Bounds from the relative motion of a pair: 6 bosons in a 2D trap at coupling 1

In the 2D continuum and in oscillator units, 6 bosons have H = Σ (pᵢ² + rᵢ²)/2 + Σ 1/rᵢⱼ, with 15 pairs. Bound the lowest energy E.

Final and intermediate bounds are rounded outwards (lower ones down, upper ones up), with their coefficients rounded in the safe direction. Gaps come from the printed bounds.

1. Hall and Post's identity. Σ pᵢ² = ((Σ pᵢ)² + Σ (pᵢ − pⱼ)²)/6, and the same holds for positions. So H is the centre of mass, at 1, plus 1/3 of a sum over pairs of h = −∇² + r²/4 + 3/r.

2. The pair. If φu > 0 and Q = r(h − ε)(φu)/φ ≥ 0, then h ≥ ε at that angular momentum, by Barta's inequality. The polynomial u is the series solution of Q = 0, cut off and rounded down.
ε = 3.07, φ = exp(−0.165r²): Q = −ru″ − (1 − 0.66r²)u′ + (3 − 2.41r + 0.1411r³)u.
Then u = 1 + 3r gives Q ≥ 6.59r − 5.25r² + 0.141r³ + 0.423r⁴ ≥ r(r − 1.926)²(1.7703 + 0.423r), term by term.
ε = 3.293, φ = exp(−0.24r²): Q = −ru″ − (1 − 0.96r²)u′ + (3 − 2.333r + 0.0196r³)u.
Then u = 1 + 3r + 1.66r² gives Q ≥ 0.027r + 0.861r² − 0.6660r³ + 0.0588r⁴ + 0.03253r⁵ ≥ r²(r − 2.1)²(0.195 + 0.03253r), term by term.
The first polynomial gives E ≥ 1 + 5·3.07 = 16.35, and the last E ≥ 1 + 5·3.293 = 17.465.

3. A trial state. With all 6 in exp(−r²/2), the relative motion has the oscillator energy 5, half of it kinetic, and Σ⟨1/rᵢⱼ⟩ = 15·√(π/2) ≤ 18.800.

4. The upper bound. Stretching only the relative coordinates by t gives ⟨H⟩ ≤ 1 + 5/(2t²) + 5t²/2 + 18.8/t. At t = 1.64, E ≤ 20.117.

Result: 17.465 ≤ E ≤ 20.117. Relative to the trial energy's rise above the free level, 20.117 − 6 = 14.117, the gaps are 26.7% (first polynomial) and 18.8% (last polynomial). The pair's numerical solution, which guided each ε, would raise 17.465 to 17.591 (uncertified).

Second case. 6 bosons have H = Σ (pᵢ² + rᵢ²)/2 + Σ 1.7/rᵢⱼ, with 15 pairs.

1. Hall and Post's identity. Σ pᵢ² = ((Σ pᵢ)² + Σ (pᵢ − pⱼ)²)/6, and the same holds for positions. So H is the centre of mass, at 1, plus 1/3 of a sum over pairs of h = −∇² + r²/4 + 5.1/r.

2. The pair.
ε = 3.9, φ = exp(−0.105r²): Q = −ru″ − (1 − 0.42r²)u′ + (5.1 − 3.48r + 0.2059r³)u.
Then u = 1 + 5.1r gives Q ≥ 22.5r − 15.7r² + 0.205r³ + 1.05r⁴ ≥ r(r − 2.17)²(4.762 + 1.05r), term by term.
ε = 4.25, φ = exp(−0.205r²): Q = −ru″ − (1 − 0.82r²)u′ + (5.1 − 3.43r + 0.0819r³)u.
Then u = 1 + 5.1r + 5.6r² gives Q ≥ 0.18r + 15.2r² − 9.95r³ + 0.417r⁴ + 0.458r⁵ ≥ r²(r − 2.405)²(2.6199 + 0.458r), term by term.
ε = 4.366, φ = exp(−0.245r²): Q = −ru″ − (1 − 0.98r²)u′ + (5.1 − 3.386r + 0.0099r³)u.
Then u = 1 + 5.1r + 5.656r² + 1.841r³ gives Q ≥ 0.006r² + 1.3335r³ − 0.77060r⁴ + 0.055994r⁵ + 0.018225r⁶ ≥ r³(r − 2.87)²(0.1606 + 0.018225r), term by term.
The first polynomial gives E ≥ 1 + 5·3.9 = 20.5, and the last E ≥ 1 + 5·4.366 = 22.83.

3. A trial state. As in the last case.

4. The upper bound. Stretching only the relative coordinates by t gives ⟨H⟩ ≤ 1 + 5/(2t²) + 5t²/2 + 31.96/t. At t = 1.9, E ≤ 27.54.

Result: 22.83 ≤ E ≤ 27.54. Relative to the trial energy's rise above the free level, 27.54 − 6 = 21.54, the gaps are 32.7% (first polynomial) and 21.9% (last polynomial). The pair's numerical solution would raise 22.83 to 22.89 (uncertified).

Third case. 6 bosons have H = Σ (pᵢ² + rᵢ²)/2 + Σ 2.3/rᵢⱼ, with 15 pairs.

1. Hall and Post's identity. Σ pᵢ² = ((Σ pᵢ)² + Σ (pᵢ − pⱼ)²)/6, and the same holds for positions. So H is the centre of mass, at 1, plus 1/3 of a sum over pairs of h = −∇² + r²/4 + 6.9/r.

2. The pair.
ε = 4.7, φ = exp(−0.11r²): Q = −ru″ − (1 − 0.44r²)u′ + (6.9 − 4.26r + 0.2016r³)u.
Then u = 1 + 6.9r gives Q ≥ 43.3r − 26.4r² + 0.201r³ + 1.39r⁴ ≥ r(r − 2.47)²(7.067 + 1.39r), term by term.
ε = 4.95, φ = exp(−0.175r²): Q = −ru″ − (1 − 0.7r²)u′ + (6.9 − 4.25r + 0.1275r³)u.
Then u = 1 + 6.9r + 10.8r² gives Q ≥ 0.16r + 50.02r² − 30.66r³ + 0.8797r⁴ + 1.377r⁵ ≥ r²(r − 2.52)²(7.819 + 1.377r), term by term.
ε = 5.11, φ = exp(−0.225r²): Q = −ru″ − (1 − 0.9r²)u′ + (6.9 − 4.21r + 0.0475r³)u.
Then u = 1 + 6.9r + 10.8r² + 5.74r³ gives Q ≥ 0.2r + 0.021r² + 13.62r³ − 8.340r⁴ + 0.513r⁵ + 0.2726r⁶ ≥ r³(r − 2.63)²(1.946 + 0.2726r), term by term.
ε = 5.141, φ = exp(−0.245r²): Q = −ru″ − (1 − 0.98r²)u′ + (6.9 − 4.161r + 0.0099r³)u.
Then u = 1 + 6.9r + 10.86r² + 5.887r³ + 1.045r⁴ gives Q ≥ 0.009r + 0.0021r² + 0.00734r³ + 0.090783r⁴ − 0.14434r⁵ + 0.058281r⁶ + 0.010345r⁷ ≥ 0, as 0.14434² ≤ 4·0.090783·0.058281.
The first polynomial gives E ≥ 1 + 5·4.7 = 24.5, and the last E ≥ 1 + 5·5.141 ≥ 26.70.

3. A trial state. As in the last case.

4. The upper bound. Stretching only the relative coordinates by t gives ⟨H⟩ ≤ 1 + 5/(2t²) + 5t²/2 + 43.24/t. At t = 2.1, E ≤ 33.19.

Result: 26.70 ≤ E ≤ 33.19. Relative to the trial energy's rise above the free level, 33.19 − 6 = 27.19, the gaps are 32.0% (first polynomial) and 23.9% (last polynomial). The pair's numerical solution would raise 26.70 to 26.85 (uncertified).